Two-electron density-matrix bounds for singlet m-benzyne (C₆H₄), (12e, 12o)

The model geometry, chosen for the singlet, is planar C2v, with these bond lengths in Å: C1–C2, C2–C3 1.35; C1–C6, C3–C4 1.36; C4–C5, C5–C6 1.39; C2–H1 1.07; C4–H2, C6–H4 1.08; C5–H3 1.08. Angles: C3–C4–C5 114°, C6–C5–C4 112°, H2–C4–C5 124°. H is the Coulomb Hamiltonian of 12 electrons in the 12 natural orbitals of a ¹A₁ CASSCF/cc-pVDZ solution, with 14 inner orbitals (8 a₁, 6 b₂) kept full. This finite model is defined by its integrals in double precision, and its lower bounds say nothing about the continuum.

Orbitals (C2v labels; main atomic weights):
1 (a₁): σ(C2–H1); H1 1s 41%, C2 2p 37%
2 (a₁): σ(C5–H3); H3 1s 44%, C5 2p 40%
3 (b₁): π(C–C); C1/C3 2p 36%, C4/C6 2p 33%, C5 2p 17%
4 (a₂): π(C3–C4, C1–C6); C4/C6 2p 57%, C1/C3 2p 42%
5 (b₁): π(C–C); C2 2p 36%, C5 2p 30%, C4/C6 2p 18%
6 (a₁): nonbonding; C1/C3 2p 84%, C1/C3 2s 10%
7 (b₂): nonbonding; C1/C3 2p 88%
8 (b₁): π*(C–C); C5 2p 37%, C2 2p 31%, C1/C3 2p 16%
9 (a₂): π*(C3–C4, C1–C6); C1/C3 2p 57%, C4/C6 2p 42%
10 (b₁): π*(C–C); C1/C3/C5 2p 47%, C4/C6 2p 34%
11 (a₁): σ*(C5–H3); H3 1s 52%, C5 2p 24%
12 (a₁): σ*(C2–H1); H1 1s 53%, C2 2s 20%

The determinant Φ with occupations |222222000000⟩ lies at −229.3714 hartree. E is H's lowest singlet eigenvalue, in millihartree (mEh) from there, and −E will be called the correlation energy. How closely does each positivity condition bound E, and what does it forbid?

Energy bounds are rounded outwards (lower ones down, upper ones up). The gaps and percentages that follow come from the printed numbers, and are rounded down where marked ≥.

⟨H⟩ is linear in the one- and two-electron density matrices (the moments), so its minimum under conditions that every state obeys is a lower bound, here certified in interval arithmetic. The minimizing moments are called the optimum. With annihilators a, occupations n = a†a and their total N, ⟨B†B⟩ ≥ 0 for any linear combination B of monomials aa (D), a†a† (Q) or a†a (G). For aaa (T1) or a†aa (T2), the three-electron terms cancel in ⟨B†B + BB†⟩ ≥ 0. The moments are spin-invariant, and obey the sum rules ⟨X(N − 12)⟩ = ⟨XS_z⟩ = 0 for X = 1 or a†a. So the 12 electrons form 21 singlet and 45 triplet pairs, as do the 12 holes. The 1,515 distinct moments fill blocks of these sizes.
operators | A₁ | A₂ | B₁ | B₂
D, Q, spin 0 | 29 | 14 | 22 | 13
D, Q, spin 1 | 17 | 14 | 22 | 13
G, spin 0 | 46 | 28 | 44 | 26
G, spin 1 | 46 | 28 | 44 | 26
T1, spin 1/2 | 161 | 126 | 160 | 125
T1, spin 3/2 | 53 | 52 | 58 | 57
T2, spin 1/2 | 488 | 380 | 484 | 376
T2, spin 3/2 | 214 | 178 | 218 | 182

H couples Φ by V = 161 mEh to a function with occupations |222220200000⟩ that lies Δ = 535 above it, so those two alone reach about Δ/2 − √(V² + Δ²/4) = −45. Full CI (57,152 ¹A₁ functions) gives a state Ψ with the leading weights |222222000000⟩ 0.830, |222220200000⟩ 0.045, |222202020000⟩ 0.017, |222112011000⟩ 0.016, |222022002000⟩ 0.016, |221212010100⟩ 0.0097 and occupations 1.982, 1.981, 1.964, 1.919, 1.915, 1.873, 0.125, 0.089, 0.081, 0.034, 0.019, 0.018. Ψ proves E ≤ −166.60 and is numerically exact, so a lower bound's gap to that is its own slack. Among cheaper upper bounds, CISD (200 functions) gives −146, CISDT (1,535 functions) gives −149.0 and CISDTQ (7,202 functions) gives −165.30.

In the ladder, Pauli caps each spin orbital at one electron. An eigenvalue is the least value of a condition's mean square over B with coefficients of norm 1, and the last column has those below −10⁻⁵ of the next two conditions, at each optimum.
conditions | E ≥ | gap | gap over −E | seconds | eigenvalues
D | −11751 | 11584.4 | 6953% | 1.5 | Q −5.0, G −30
D+Pauli | −6725 | 6558.4 | 3937% | 2.3 | Q −1.0, G −10
DQ | −3261 | 3094.4 | 1857% | 2.1 | G −5.0, T1 −0.50
DG | −208.7 | 42.1 | 25% | 2.8 | Q −0.061, T1 −0.061
DQG | −201.2 | 34.6 | 21% | 3.1 | T1 −0.021, T2 −0.032
DQG+T1 | −180.36 | 13.76 | 8.3% | 7.3 | T2 −0.0087
DQG+T2 | −168.76 | 2.16 | 1.3% | 68 | –
DQG+T1+T2 | −168.76 | 2.16 | 1.3% | 72 | –

D alone lets orbital 2 [σ(C5–H3)] hold 5.73 electrons, and Pauli closes 43% of the D gap.

The D+Pauli optimum violates Q, for example on orbital 2 [σ(C5–H3)]. For B = a†₂↑a†₂↓, B†B = (1−n₂↑)(1−n₂↓) = 1 − n₂↑ − n₂↓ + n₂↑n₂↓ has the mean 0.008 in Ψ, but −0.934 in that optimum. In all, Q closes 53% of the D+Pauli gap. Imposing this inequality alone gives E ≥ −6220, or 15% of the gain from Q.

The DQ optimum violates G, for example on orbitals 4 [π(C3–C4, C1–C6)] and 7 [nonbonding]. For B = a†₄↑a₇↑, B†B = (1−n₄↑)n₇↑ = n₇↑ − n₄↑n₇↑ has the mean 0.005 in Ψ, but −1.662 in that optimum. In all, G closes 99% of the DQ gap. Imposing this inequality alone gives E ≥ −3255, or 0.2% of the gain from G. All of G on these 2 orbitals gives E ≥ −3255, or 0.2% of that gain.

The DG optimum violates Q, for example on orbitals 1 [σ(C2–H1)] and 6, 7 [nonbonding]. Take B₁ = a†₇↑a†₇↓, B₂ = a†₆↑a†₆↓ and B₃ = a†₁↑a†₁↓.
rounded mean of | Ψ | DG
B₁†B₁ = (1−n₇↑)(1−n₇↓) = 1 − n₇↑ − n₇↓ + n₇↑n₇↓ | 0.928 | 0.919
B₂†B₂ = (1−n₆↑)(1−n₆↓) = 1 − n₆↑ − n₆↓ + n₆↑n₆↓ | 0.053 | 0.049
B₃†B₃ = (1−n₁↑)(1−n₁↓) = 1 − n₁↑ − n₁↓ + n₁↑n₁↓ | 0.007 | 0.010
B₁†B₂ = a₇↓a₇↑a†₆↑a†₆↓ = a†₆↑a†₆↓a₇↓a₇↑ | −0.219 | −0.223
B₁†B₃ = a₇↓a₇↑a†₁↑a†₁↓ = a†₁↑a†₁↓a₇↓a₇↑ | 0.000 | −0.048
B₂†B₃ = a₆↓a₆↑a†₁↑a†₁↓ = a†₁↑a†₁↓a₆↓a₆↑ | 0.001 | −0.015
For B = B₁ + 3B₂ + 2B₃, the last column gives ⟨B†B⟩ = 0.919 + 9×0.049 + 4×0.010 − 6×0.223 − 4×0.048 − 12×0.015 = −0.310, against 0.131 in Ψ. In all, Q closes 18% of the DG gap. Imposing this 3×3 block alone gives E ≥ −208.3, or 5.3% of the gain from Q. All of Q on these 3 orbitals gives E ≥ −208.3, or 5.3% of that gain.

The DQG optimum violates T1, for example on orbitals 4 [π(C3–C4, C1–C6)] and 6, 7 [nonbonding]. Take B₁ = a₇↓a₆↑a₄↑ and B₂ = a₇↑a₆↑a₄↓ (braces are anticommutators).
rounded mean of | Ψ | DQG
{B₁†, B₁} = n₄↑n₆↑n₇↓ + (1−n₄↑)(1−n₆↑)(1−n₇↓) = 1 − n₄↑ − n₆↑ − n₇↓ + n₄↑n₆↑ + n₄↑n₇↓ + n₆↑n₇↓ | 0.008 | 0.005
{B₂†, B₂} = n₄↓n₆↑n₇↑ + (1−n₄↓)(1−n₆↑)(1−n₇↑) | 0.001 | −0.001
{B₁†, B₂} = [n₆↑ + (1−n₆↑)]a†₄↑a†₇↓a₇↑a₄↓ = a†₄↑a†₇↓a₇↑a₄↓ | 0.001 | 0.007
The last column's −0.001 for B₂ is already impossible, and the cross term makes it worse. For B = B₁ − B₂, ⟨B†B + BB†⟩ = 0.005 − 0.001 − 2×0.007 = −0.010, against 0.007 in Ψ. In all, T1 closes 60% of the DQG gap. Imposing this 2×2 block alone gains next to nothing. All of T1 on these 3 orbitals gains next to nothing.

The DQG optimum violates T2, for example on orbitals 5 [π(C–C)], 9 [π*(C3–C4, C1–C6)] and 10 [π*(C–C)]. Take B₁ = a†₁₀↓a₉↑a₅↑ and B₂ = a†₉↓a₁₀↑a₅↑.
rounded mean of | Ψ | DQG
{B₁†, B₁} = n₅↑n₉↑(1−n₁₀↓) + (1−n₅↑)(1−n₉↑)n₁₀↓ = n₁₀↓ + n₅↑n₉↑ − n₅↑n₁₀↓ − n₉↑n₁₀↓ | 0.0244 | 0.0153
{B₂†, B₂} = n₅↑(1−n₉↓)n₁₀↑ + (1−n₅↑)n₉↓(1−n₁₀↑) | 0.0077 | 0.0026
{B₁†, B₂} = −[n₅↑ + (1−n₅↑)]a†₉↑a†₉↓a₁₀↓a₁₀↑ = −a†₉↑a†₉↓a₁₀↓a₁₀↑ | −0.0068 | −0.0115
In the last column the cross term's size exceeds the Cauchy–Schwarz limit √(0.0153×0.0026) = 0.0063. For B = B₁ + B₂, ⟨B†B + BB†⟩ = 0.0153 + 0.0026 − 2×0.0115 = −0.0051, against 0.0185 in Ψ. In all, T2 closes 94% of the DQG gap. Imposing this 2×2 block alone gains next to nothing. All of T2 on these 3 orbitals gives E ≥ −201.0, or 0.6% of the gain from T2.

The DQG+T1 optimum violates T2, for example on orbitals 2 [σ(C5–H3)], 7 [nonbonding] and 11 [σ*(C5–H3)]. For B = a†₇↓a₁₁↑a₂↑, {B†, B} = n₂↑(1−n₇↓)n₁₁↑ + (1−n₂↑)n₇↓(1−n₁₁↑) = n₇↓ − n₂↑n₇↓ + n₂↑n₁₁↑ − n₇↓n₁₁↑ has the mean 0.0007 in Ψ, but −0.0003 in that optimum. In all, T2 closes 84% of the DQG+T1 gap. Imposing this inequality alone gains next to nothing. All of T2 on these 3 orbitals gains next to nothing.

The optima's moments, here and above, are uncertified. In this selection, n with no arrow counts both spins, and S is an orbital's spin.
rounded mean of | Ψ | DQG+T1+T2 | DQG+T1 | DQG | DQ
n₁ | 1.982 | 1.982 | 1.980 | 1.978 | 1.000
n₂ | 1.981 | 1.981 | 1.979 | 1.978 | 1.000
n₃ | 1.964 | 1.962 | 1.962 | 1.950 | 1.000
n₄ | 1.919 | 1.915 | 1.905 | 1.902 | 1.000
n₅ | 1.915 | 1.912 | 1.906 | 1.900 | 1.000
n₆ | 1.873 | 1.869 | 1.856 | 1.852 | 1.000
n₇ | 0.125 | 0.129 | 0.140 | 0.146 | 1.000
n₈ | 0.089 | 0.093 | 0.106 | 0.107 | 1.000
n₉ | 0.081 | 0.085 | 0.093 | 0.095 | 1.000
n₁₀ | 0.034 | 0.036 | 0.035 | 0.048 | 1.000
n₁₁ | 0.019 | 0.019 | 0.020 | 0.022 | 1.000
n₁₂ | 0.018 | 0.018 | 0.020 | 0.023 | 1.000
a†₇↑a†₇↓a₆↓a₆↑ | −0.219 | −0.220 | −0.227 | −0.222 | 0.000
a†₈↑a†₈↓a₅↓a₅↑ | −0.134 | −0.135 | −0.141 | −0.137 | 0.044
a†₉↑a†₉↓a₄↓a₄↑ | −0.129 | −0.130 | −0.135 | −0.140 | 0.286
S₄·S₈ | −0.019 | −0.020 | −0.022 | −0.019 | 0.003
S₅·S₉ | −0.018 | −0.019 | −0.021 | −0.021 | 0.451

So −168.76 ≤ E ≤ −166.60. CISD provably holds at least 146/201.2 ≥ 72.5% of the correlation energy by DQG, and 146/168.76 ≥ 86.5% by DQG+T1+T2.